The order of the levels of a Woods–Saxon well

In the continuum in three dimensions, H = −21∇² + V(r), in MeV and fm, with V(r) = −50/(1 + e^((r − 4)/0.8)). A level's label starts with its number of radial nodes plus one. In what order do the lowest levels come, and how short a proof does each step have?

Bounds are rounded outwards (lower ones down, upper ones up), and each staircase's heights away from the curve that it bounds, sometimes with an extra margin. Gaps between levels come from the printed numbers.

At a fixed energy ε, the reduced radial function obeys w″ = Qw, with Q = ℓ(ℓ + 1)/r² + (V − ε)/21. By Sturm's theorem its zeros count the sector's levels below ε, and raising Q can only remove zeros. So a staircase above Q can prove that one level is below ε, and a staircase below Q that the next is above. The table lists consecutive levels from a validated integration, with the running number of states, not counting spin. It then gives the gap to the next level, between the middles of their intervals and relative to the lower one's binding energy, a separating ε, and the fewest steps found for the two staircases, with at most 60 each and round radii.

level | E between | states | gap | ε | steps
1s | −34.74 and −34.73 | 1 | 33% | −29 | 3 + 3
1p | −23.43 and −23.42 | 4 | 50% | −18 | 7 + 3
1d | −11.735 and −11.734 | 9 | 4.8% | – | none found
2s | −11.170 and −11.169 | 10 | 84% | −8 | 8 + 5
2p | −1.824 and −1.823 | 13 | 71% | – | none found
1f | −0.5323 and −0.5322 | 20 | – | – | –

On a step of height ±k², let a be k times its length. Then y = w′/w becomes k(y + k tanh a)/(k + y tanh a) for +k², and k(y − k tan a)/(k + y tan a) for −k². w starts at zero, and the last step adds a zero if it's entered with y < −k. A wall is an infinitely high step, which starts w at zero or ends the count. Each row gives the radius where a step ends, its height (proved in interval arithmetic), a, the new y and the zeros so far. The proof itself uses unrounded a and y.

For 1s < −29, Q = 29/21 − 50/(21(1 + e^(1.25r − 5))), and a staircase above Q must give at least one zero:
r | height | a | y | zeros
2.35 | −0.731 | 2.009 | −0.4009 | 0
3.4 | −0.236 | 0.5101 | −1.249 | 0
∞ | 1.381 | – | k ≈ 1.175 | 1

For 1p > −29, Q = 2/r² + 29/21 − 50/(21(1 + e^(1.25r − 5))), and a staircase below Q must give no zeros:
r | height | a | y | zeros
3.5 | −0.37 | 2.129 | −0.3798 | 0
4.4 | −0.007 | 0.07530 | −0.5872 | 0
∞ | 0.585 | – | k ≈ 0.7649 | 0

For 1p < −18, Q = 2/r² + 6/7 − 50/(21(1 + e^(1.25r − 5))), and a staircase above Q must give at least one zero:
r | height | a | y | zeros
0.65 | wall | – | ∞ | 0
1.2 | 3.246 | 0.9909 | 2.378 | 0
1.75 | −0.065 | 0.1402 | 1.011 | 0
3.1 | −0.732 | 1.155 | −0.2521 | 0
3.7 | −0.407 | 0.3828 | −0.6053 | 0
4.4 | 0.062 | 0.1743 | −0.9687 | 0
∞ | 0.878 | – | k ≈ 0.9370 | 1

For 1d > −18, Q = 6/r² + 6/7 − 50/(21(1 + e^(1.25r − 5))), and a staircase below Q must give no zeros:
r | height | a | y | zeros
1.7 | 0.679 | 1.401 | 0.9305 | 0
4.4 | −0.33 | 1.551 | −0.3391 | 0
∞ | 0.268 | – | k ≈ 0.5177 | 0

For 2s < −8, Q = 8/21 − 50/(21(1 + e^(1.25r − 5))), and a staircase above Q must give at least two zeros:
r | height | a | y | zeros
1.85 | −1.84 | 2.509 | −1.852 | 0
3.4 | −1.23 | 1.719 | 0.4576 | 1
3.8 | −0.95 | 0.3899 | 0.04784 | 1
4.2 | −0.66 | 0.3250 | −0.2215 | 1
4.6 | −0.38 | 0.2466 | −0.4141 | 1
5.2 | −0.05 | 0.1342 | −0.5923 | 1
6.4 | 0.27 | 0.6235 | −0.8256 | 1
∞ | 0.39 | – | k ≈ 0.6245 | 2

For 2p > −8, Q = 2/r² + 8/21 − 50/(21(1 + e^(1.25r − 5))), and a staircase below Q must give at most one zero:
r | height | a | y | zeros
1.05 | −0.13 | 0.3786 | 0.9064 | 0
3.9 | −1.37 | 3.336 | 0.5868 | 1
4.6 | −0.76 | 0.6102 | −0.01553 | 1
5.5 | −0.29 | 0.4847 | −0.3037 | 1
∞ | 0.13 | – | k ≈ 0.3606 | 1